Density-matrix bounds for AlO₂⁻ as the orbital space grows

The model geometry is linear, with these bond lengths in Å: each Al–O 1.63. H(M) is the Coulomb Hamiltonian of 10 electrons in the 5 highest filled orbitals of restricted Hartree–Fock/cc-pVDZ and the first M − 5 of their MP2 natural virtual orbitals, with 10 inner orbitals (5 ag, 3 b₁u, 1 b₂u, 1 b₃u) kept full. This finite model is defined by its integrals in double precision, and its lower bounds say nothing about the continuum.

Orbitals (D2h labels; main atomic weights; outer means beyond the valence shells):
1 (b₁u): σ(Al–O); O 2p 92%
2 (b₂u), 3 (b₃u): π(Al–O); O 2p 79%, Al 3p 21%
4 (b₂g), 5 (b₃g): nonbonding π; O 2p 97%
6 (b₂u), 7 (b₃u): π*(Al–O); Al 3p 68%, O 2p 19%, non-valence 13%
8 (ag): σ*(Al–O); Al 3s 57%, O 2p 19%, non-valence 19%
9 (b₂g), 10 (b₃g): outer O pπ
11 (b₁u): outer O pσ

E(M) is its lowest singlet eigenvalue, in millihartree (mEh) from the Hartree–Fock determinant Φ, at −391.6588 hartree. How tight are the lower bounds at M = 7, 8, 10 and 11, and does a bound for one space hold in the next?

Energy bounds are rounded outwards (lower ones down, upper ones up), and the tabulated MP2, CCSD and CCSD(T) energies towards E. The gaps and percentages that follow come from the printed numbers.

⟨H⟩ is linear in the one- and two-electron density matrices (the moments), so its minimum under conditions that every state obeys is a lower bound, here certified in interval arithmetic. The minimizing moments are called the optimum. With annihilators a, occupations n = a†a and their total N, ⟨B†B⟩ ≥ 0 for any linear combination B of monomials aa (D), a†a† (Q) or a†a (G). For aaa (T1) or a†aa (T2), the three-electron terms cancel in ⟨B†B + BB†⟩ ≥ 0. The moments are spin-invariant, and obey the sum rules ⟨X(N − 10)⟩ = ⟨XS_z⟩ = 0 for X = 1 or a†a.

The MP2 occupations of orbitals 6 to 11 are 0.043, 0.043, 0.026, 0.019, 0.019, 0.0091. Full CI gives the trial states Ψ, which are numerically exact.
M | determinants | totally symmetric singlet functions | distinct moments | E ≤
7 | C(7,5)² = 441 | 41 | 143 | −41.6419
8 | C(8,5)² = 3,136 | 178 | 196 | −70.019
10 | C(10,5)² = 63,504 | 2,584 | 443 | −144.516
11 | C(11,5)² = 213,444 | 7,856 | 589 | −163.293

Lower bounds, each with its gap over the correlation energy −E(M) and its seconds:
M | DQ | DQG | DQG+T1 | DQG+T1+T2
7 | −115.2 (177%, 0.04) | −42.906 (3.0%, 0.08) | −42.748 (2.7%, 0.2) | −41.6808 (0.093%, 0.5)
8 | −462 (560%, 0.05) | −76.45 (9.2%, 0.1) | −73.75 (5.3%, 0.2) | −70.290 (0.39%, 0.9)
10 | −2627 (1718%, 0.1) | −153.72 (6.4%, 0.2) | −149.31 (3.3%, 0.6) | −145.206 (0.48%, 4.0)
11 | −3257 (1895%, 0.3) | −175.45 (7.4%, 0.4) | −170.50 (4.4%, 1.2) | −164.035 (0.45%, 8.6)

At M = 7 (moments are uncertified), the DQG optimum violates T2, for example on orbitals 2, 3 [π(Al–O)] and 6, 7 [π*(Al–O)]. Take B₁ = a†₃↓a₇↑a₂↓ and B₂ = a†₃↓a₆↓a₃↑ (braces are anticommutators).
rounded mean of | Ψ | DQG
{B₁†, B₁} = n₂↓(1−n₃↓)n₇↑ + (1−n₂↓)n₃↓(1−n₇↑) = n₃↓ − n₂↓n₃↓ + n₂↓n₇↑ − n₃↓n₇↑ | 0.00559 | 0.00667
{B₂†, B₂} = n₃↑(1−n₃↓)n₆↓ + (1−n₃↑)n₃↓(1−n₆↓) | 0.00282 | 0.00173
{B₁†, B₂} = [(1−n₃↓) + n₃↓]a†₂↓a†₇↑a₆↓a₃↑ = a†₂↓a†₇↑a₆↓a₃↑ | 0.00368 | 0.00381
In the last column the cross term's size exceeds the Cauchy–Schwarz limit √(0.00667×0.00173) = 0.00340. For B = B₁ − 2B₂, ⟨B†B + BB†⟩ = 0.00667 + 4×0.00173 − 4×0.00381 = −0.00165, against 0.00215 in Ψ. Alone, this 2×2 block gives E ≥ −42.890, closing 1.3% of the gap.

At M = 8, the DQG optimum violates T1, for example on orbitals 2, 3 [π(Al–O)], 5 [nonbonding π] and 6, 7 [π*(Al–O)]. Take B₁ = a₅↑a₃↓a₂↑ and B₂ = a₇↓a₆↑a₅↑.
rounded mean of | Ψ | DQG
{B₁†, B₁} = n₂↑n₃↓n₅↑ + (1−n₂↑)(1−n₃↓)(1−n₅↑) = 1 − n₂↑ − n₃↓ − n₅↑ + n₂↑n₃↓ + n₂↑n₅↑ + n₃↓n₅↑ | 0.9780 | 0.9787
{B₂†, B₂} = n₅↑n₆↑n₇↓ + (1−n₅↑)(1−n₆↑)(1−n₇↓) | 0.0019 | 0.0010
{B₁†, B₂} = [n₅↑ + (1−n₅↑)]a†₂↑a†₃↓a₇↓a₆↑ = a†₂↑a†₃↓a₇↓a₆↑ | 0.0384 | 0.0484
In the last column the cross term's size exceeds the Cauchy–Schwarz limit √(0.9787×0.0010) = 0.0313. For B = B₁ − 14B₂, ⟨B†B + BB†⟩ = 0.9787 + 196×0.0010 − 28×0.0484 = −0.1805, against 0.2752 in Ψ. Alone, this 2×2 block gives E ≥ −76.40, closing 0.8% of the gap.

At M = 8, the DQG optimum violates T2, for example on orbitals 2, 3 [π(Al–O)] and 7 [π*(Al–O)]. For B = a†₂↑a₇↑a₃↑, {B†, B} = (1−n₂↑)n₃↑n₇↑ + n₂↑(1−n₃↑)(1−n₇↑) = n₂↑ − n₂↑n₃↑ − n₂↑n₇↑ + n₃↑n₇↑ has the mean 0.0004 in Ψ, but −0.0019 in that optimum. Alone, this inequality gives E ≥ −76.01, closing 6.8% of the gap.

At M = 10, the DQG optimum violates T1, for example on orbitals 5 [nonbonding π], 6 [π*(Al–O)] and 10 [outer O pπ]. For B = a₁₀↑a₆↑a₅↑, {B†, B} = n₅↑n₆↑n₁₀↑ + (1−n₅↑)(1−n₆↑)(1−n₁₀↑) = 1 − n₅↑ − n₆↑ − n₁₀↑ + n₅↑n₆↑ + n₅↑n₁₀↑ + n₆↑n₁₀↑ has the mean 0.0004 in Ψ, but −0.0015 in that optimum. Alone, this inequality gives E ≥ −153.68, closing 0.4% of the gap.

The best bounds enclose the fall in E at each step. The last two columns name the first trial state that lies below the smaller space's lower bound.
step | at least | at most | undercuts DQG | undercuts DQ
7 → 8 | −41.6808 − (−70.019) = 28.3382 | −41.6419 − (−70.290) = 28.6481 | M = 8 | M = 10
8 → 10 | −70.290 − (−144.516) = 74.226 | −70.019 − (−145.206) = 75.187 | M = 10 | none here
10 → 11 | −145.206 − (−163.293) = 18.087 | −144.516 − (−164.035) = 19.519 | M = 11 | none here
So a bound does not carry over: the best one for M = 7, 8 or 10 is provably false in the next space.

Floating-point approximations, and the side of E(M) on which the bounds put them:
M | MP2 | CCSD | CCSD(T)
7 | −37.7 above | −39.3 above | −41.486 above
8 | −67.3 above | −66.2 above | −70.36 below
10 | −138.4 above | −142.2 above | −143.73 above
11 | −161.30 above | −160.9 above | −162.27 above
With all 31 virtual orbitals, MP2 gives −245.2.